The magnetization curve of a spin-½ Heisenberg strip with four sites, one triangle and one pentagon per cell

Each cell n ∈ ℤ has spins aₙ, bₙ, cₙ and dₙ of length ½ (ħ = 1), and

H = H₀ − h Sᶻ_total, with H₀ = Σₙ [aₙ·bₙ + 0.75 (aₙ·cₙ + bₙ·cₙ) + aₙ·dₙ + dₙ·bₙ₊₁ + bₙ·aₙ₊₁].

Bound M, the ground state's Sᶻ per cell, for h ≥ 0.

Bounds on energies, M and h are rounded outwards (lower ones down, upper ones up). Widths come from the printed bounds.

Let e(h) be the ground-state energy per cell. At h = 2, the translates of

K = 0.6 a₁·b₁ + 0.4 a₂·b₂ + 0.75 a₁·c₁ + 0.75 b₁·c₁ + a₁·d₁ + d₁·b₂ + b₁·a₂ − 1.1 aᶻ₁ − 0.9 aᶻ₂ − 1.3 bᶻ₁ − 0.7 bᶻ₂ − 2 cᶻ₁ − 2 dᶻ₁

add up to H. The lowest sectors of K begin at −2.921 for total Sᶻ = 0 (20 states), −3.2774 for 1 (15), −3.156 for 2 (6) and −2.625 for 3 (1). So e(2) ≥ −3.278.

Below, L ≤ e comes in the same way from clusters of up to ten spins, with the best added operator that cancels between translates. These are separate certificates, which are not printed, and L(2) = −3.153 improves on the bound from K. A matrix-product state with ⟨H₀⟩ ≤ ε and magnetization m (both rounded safely) gives e ≤ U = ε − hm, rounded up. Reversing all spins shows that M ≥ 0 for h > 0. A ground state at h is a trial state at h′, so (h′ − h)M ≤ U(h) − L(h′), and the best h′ on each side gives the last column. A cluster certificate proves M = 2 for h > 2.900.

h | ε | m | U | L | proved M
0 | −1.6414 | 0 | −1.6414 | −1.748 | within ±0.51
0.25 | −1.598 | 0.3333 | −1.6813 | −1.792 | 0 to 0.68
0.5 | −1.5291 | 0.5106 | −1.7844 | −1.896 | 0.07 to 0.81
0.75 | −1.4437 | 0.6479 | −1.9296 | −2.031 | 0.27 to 0.93
1 | −1.3216 | 0.787 | −2.1086 | −2.188 | 0.42 to 1.05
1.25 | −1.0812 | 1 | −2.3312 | −2.39 | 0.60 to 1.10
1.5 | −1.0812 | 1 | −2.5812 | −2.637 | 0.78 to 1.15
1.75 | −0.9491 | 1.0775 | −2.8347 | −2.889 | 0.88 to 1.27
2 | −0.6818 | 1.2207 | −3.1232 | −3.153 | 0.97 to 1.37
2.25 | −0.443 | 1.3333 | −3.4429 | −3.465 | 1.15 to 1.46
2.5 | −0.1651 | 1.4502 | −3.7906 | −3.807 | 1.30 to 1.58
2.75 | 0.2189 | 1.5958 | −4.1695 | −4.185 | 1.45 to 1.83
3 | 1.375 | 2 | −4.625 | −4.625 | 2

The trial states stay at m ≈ 1 (1/2 of saturation) from h = 1.25 to 1.5, but with U − L up to 0.0588 there, M is held only loosely. The trial state at h = 1.25 has, averaged over n, ⟨aᶻₙ⟩ = 0.067, ⟨bᶻₙ⟩ = 0.063, ⟨cᶻₙ⟩ = 0.472, ⟨dᶻₙ⟩ = 0.398, ⟨aₙ·bₙ⟩ = −0.214, ⟨aₙ·cₙ⟩ = −0.039, ⟨bₙ·cₙ⟩ = −0.042, ⟨aₙ·dₙ⟩ = −0.153, ⟨dₙ·bₙ₊₁⟩ = −0.157 and ⟨bₙ·aₙ₊₁⟩ = −0.497.

At h = 1.5, the rows 1 and 2 give (−2.188 + 2.5812)/0.5 ≤ M ≤ (−2.5812 + 3.153)/0.5. That interval depends on the cluster (a run of sites in the order a₁, b₁, c₁, d₁, a₂, …) as follows.

best of up to three clusters of each length, by the sum of both L | L(1) | L(2) | M(1.5) | width, as a part of saturation | time
d₁…a₃ | −2.44 | −3.299 | 0.28 to 1.44 | 58% | 0.1 s
a₁…c₂ | −2.445 | −3.266 | 0.27 to 1.37 | 55% | 0.1 s
b₁…a₃ | −2.304 | −3.237 | 0.55 to 1.32 | 39% | 0.3 s
a₁…a₃ | −2.226 | −3.162 | 0.71 to 1.17 | 23% | 1 s
first table (up to 10 spins) | −2.188 | −3.153 | 0.78 to 1.15 | 19% | 8 s

The rounded table can't prove an exactly flat plateau, but it limits how wide one can be. A state of magnetization M has ⟨H₀⟩ ≥ L + hM for every row of the first table. To be a ground state it must lie at or below every trial energy, which is possible only between the fields listed here for chosen values of M.

M | ⟨H₀⟩ ≥ | lowest h | highest h
0 | −1.748 | 0 | (−1.5291 + 1.748)/0.5106 ≤ 0.43
1 | −1.137 | (−1.137 + 1.4437)/(1 − 0.6479) ≥ 0.87 | (−0.6818 + 1.137)/(1.2207 − 1) ≤ 2.07